Twelve strictly correlated electrons in a Gaussian dot

In the continuous plane, twelve electrons have a density ρ ∝ exp(−r²). Pairs at distance d repel with w = 1/d − 1/√(d² + 4). V is the least mean repulsion of any plan, a joint distribution of the 12 positions with density ρ.

Bounds on V are rounded outwards (lower ones down, upper ones up), and percentages come from the printed numbers unless stated otherwise.

A first bound uses only ∫r²ρ = 12·1 = 12. As Σ_{i<j} d² = 12Σ|r_i|² − |Σr_i|², the mean d² of the 66 pairs is at most (2/11)·12 ≈ 2.18, and since w is falling and convex in d², V is at least 66 times w at that d²: V ≥ 18.1.

Upper bounds. The mean number N(r) within r is 1, 2, … at r = 0.295, 0.427, 0.536, 0.637, 0.734, 0.833, 0.936, 1.05, 1.18, 1.34, 1.58. Cut ρ into 2400 thin annuli of equal weight, deal them into 200 equally likely configurations, optimize each one's angles and rotate it at random. Placing electrons at N(r) = t, 1 + t, 2 + t, … for 0 < t < 1 gives V ≤ 32.876, the zigzag t, 2 − t, 2 + t, 4 − t, 4 + t, … gives 32.756, and annealing the deal gives 32.696 (12 s).

Lower bounds. Suppose w ≥ g = u(r) + u(r′) + Σ_{l≤L} K_l(r, r′) cos lθ at all radii and mutual angles θ, where each kernel K_l is positive semidefinite. Summed over all pairs and self-pairs, its term is a sum of squared multipole moments, which average at least those of ρ (zero for l > 0). So V ≥ 11∫ρu + ½∬ρρK₀ − ½Σ∫ρK_l(r, r). A semidefinite program finds g in 20 radial splines, and interval arithmetic checks it everywhere, lowering it slightly where needed. Gaps to the best plan are relative to its repulsion:
L | unknowns | V ≥ | gap | time | g at r = r′ = 0.83
0 | 210 | 18.137 | 45% | 5 s | 0.218
1 | 420 | 27.193 | 17% | 8 s | 0.415 + 0.291 cos θ
2 | 630 | 30.761 | 5.9% | 8 s | 0.553 + 0.496 cos θ + 0.161 cos 2θ
3 | 840 | 32.099 | 1.8% | 9 s | 0.641 + 0.628 cos θ + 0.260 cos 2θ + 0.082 cos 3θ
4 | 1050 | 32.530 | 0.51% | 12 s | 0.698 + 0.717 cos θ + 0.330 cos 2θ + 0.133 cos 3θ + 0.039 cos 4θ
6 | 1470 | 32.628 | 0.21% | 20 s | 0.728 + 0.765 cos θ + 0.370 cos 2θ + 0.163 cos 3θ + 0.062 cos 4θ + 0.015 cos 5θ
8 | 1890 | 32.629 | 0.20% | 27 s | 0.728 + 0.764 cos θ + 0.370 cos 2θ + 0.163 cos 3θ + 0.061 cos 4θ + 0.015 cos 5θ
Terms of g under 0.0005 in size are left out.

So 32.629 ≤ V ≤ 32.696. What follows is uncertified. In the best plan, multipole fluctuations account for 6% of the unrounded gap (l = 0), 15% (l = 1), 7% (l = 2), 4% (l = 3), 5% (l = 4) and 3% (l = 5). The rest is any other l, w − g on the plan's pairs, and discretization.

The bound's derivative approximates the Kantorovich potential v = δV/δρ; a trap −v would balance the repulsion. The last three columns are averages over the best plan, for an electron at r and for the count within r:
r | N(r) | ρ | v − v(2) | outward force | distance to nearest neighbour | count's variance
0.13 | 0.20 | 3.8 | 8.47 | 1.9 | 0.56 | 0.16
0.23 | 0.62 | 3.6 | 8.22 | 3.2 | 0.57 | 0.24
0.4 | 1.77 | 3.3 | 7.50 | 5.3 | 0.54 | 0.41
0.54 | 3.04 | 2.9 | 6.71 | 6.1 | 0.56 | 0.26
0.66 | 4.24 | 2.5 | 5.94 | 6.7 | 0.59 | 0.21
0.77 | 5.37 | 2.1 | 5.20 | 6.8 | 0.62 | 0.80
0.89 | 6.57 | 1.7 | 4.40 | 6.5 | 0.68 | 0.60
1 | 7.59 | 1.4 | 3.70 | 6.1 | 0.67 | 0.35
1.2 | 9.16 | 0.90 | 2.58 | 5.0 | 0.78 | 0.45
1.4 | 10.31 | 0.54 | 1.68 | 4.0 | 0.88 | 0.22
1.7 | 11.33 | 0.21 | 0.681 | 2.8 | 1.1 | 0.26
2 | 11.78 | 0.070 | 0 | 1.9 | 1.3 | 0.17

How closely the rounded series for g follow w at r = r′ = 0.83:
θ | w | L = 1 | L = 2 | L = 4 | L = 8
15° | 4.118 | 0.696 | 1.172 | 1.790 | 1.936
30° | 1.839 | 0.667 | 1.063 | 1.464 | 1.531
45° | 1.098 | 0.621 | 0.904 | 1.072 | 1.081
60° | 0.743 | 0.561 | 0.721 | 0.739 | 0.739
75° | 0.543 | 0.490 | 0.542 | 0.523 | 0.535
90° | 0.421 | 0.415 | 0.392 | 0.407 | 0.419
105° | 0.342 | 0.340 | 0.285 | 0.340 | 0.341
120° | 0.290 | 0.270 | 0.225 | 0.288 | 0.286
150° | 0.234 | 0.163 | 0.204 | 0.223 | 0.234
180° | 0.218 | 0.124 | 0.218 | 0.217 | 0.217

Each program's dual is a relaxed pair distribution. In any plan 12 + 2⟨Σ_{i<j} cos lθ⟩ is a mean square, but these distributions need to keep it nonnegative only for l ≤ L:
l | L = 1 | L = 2 | L = 4 | L = 8 | plan
1 | 0.3 | 0.2 | 0.5 | 0.5 | 0.4
2 | −113 | 1.6 | 0.5 | 0.7 | 0.7
3 | 42 | −102 | 1.4 | 0.6 | 0.6
4 | 125 | 54 | 9 | 10 | 8
5 | −35 | 19 | −41 | 2.3 | 7
6 | −80 | 96 | 62 | 1.9 | 2.9

Some of the plan's configurations, as radii and angles from the outermost, with their repulsion before rounding:
1.4 at 0°, 1.3 at 74°, 1.3 at 184°, 1.2 at 290°, 1.0 at 135°, 1.0 at 232°, 0.69 at 34°, 0.65 at 331°, 0.56 at 97°, 0.49 at 266°, 0.46 at 181°, 0.093 at 21°: repulsion 33.2
1.8 at 0°, 1.5 at 113°, 1.3 at 287°, 1.1 at 173°, 1.0 at 228°, 0.78 at 74°, 0.77 at 24°, 0.70 at 330°, 0.59 at 128°, 0.52 at 271°, 0.40 at 197°, 0.16 at 33°: repulsion 32.7
1.9 at 0°, 1.5 at 124°, 1.3 at 293°, 1.1 at 184°, 0.98 at 237°, 0.85 at 33°, 0.80 at 83°, 0.70 at 341°, 0.60 at 136°, 0.48 at 283°, 0.36 at 204°, 0.21 at 44°: repulsion 32.6
2.0 at 0°, 1.4 at 87°, 1.3 at 281°, 1.2 at 184°, 0.85 at 33°, 0.83 at 139°, 0.82 at 229°, 0.81 at 335°, 0.55 at 88°, 0.50 at 279°, 0.31 at 182°, 0.25 at 9°: repulsion 32.5
2.0 at 0°, 1.6 at 145°, 1.1 at 303°, 1.0 at 199°, 0.95 at 46°, 0.89 at 251°, 0.89 at 96°, 0.71 at 356°, 0.63 at 146°, 0.39 at 301°, 0.33 at 209°, 0.28 at 64°: repulsion 32.5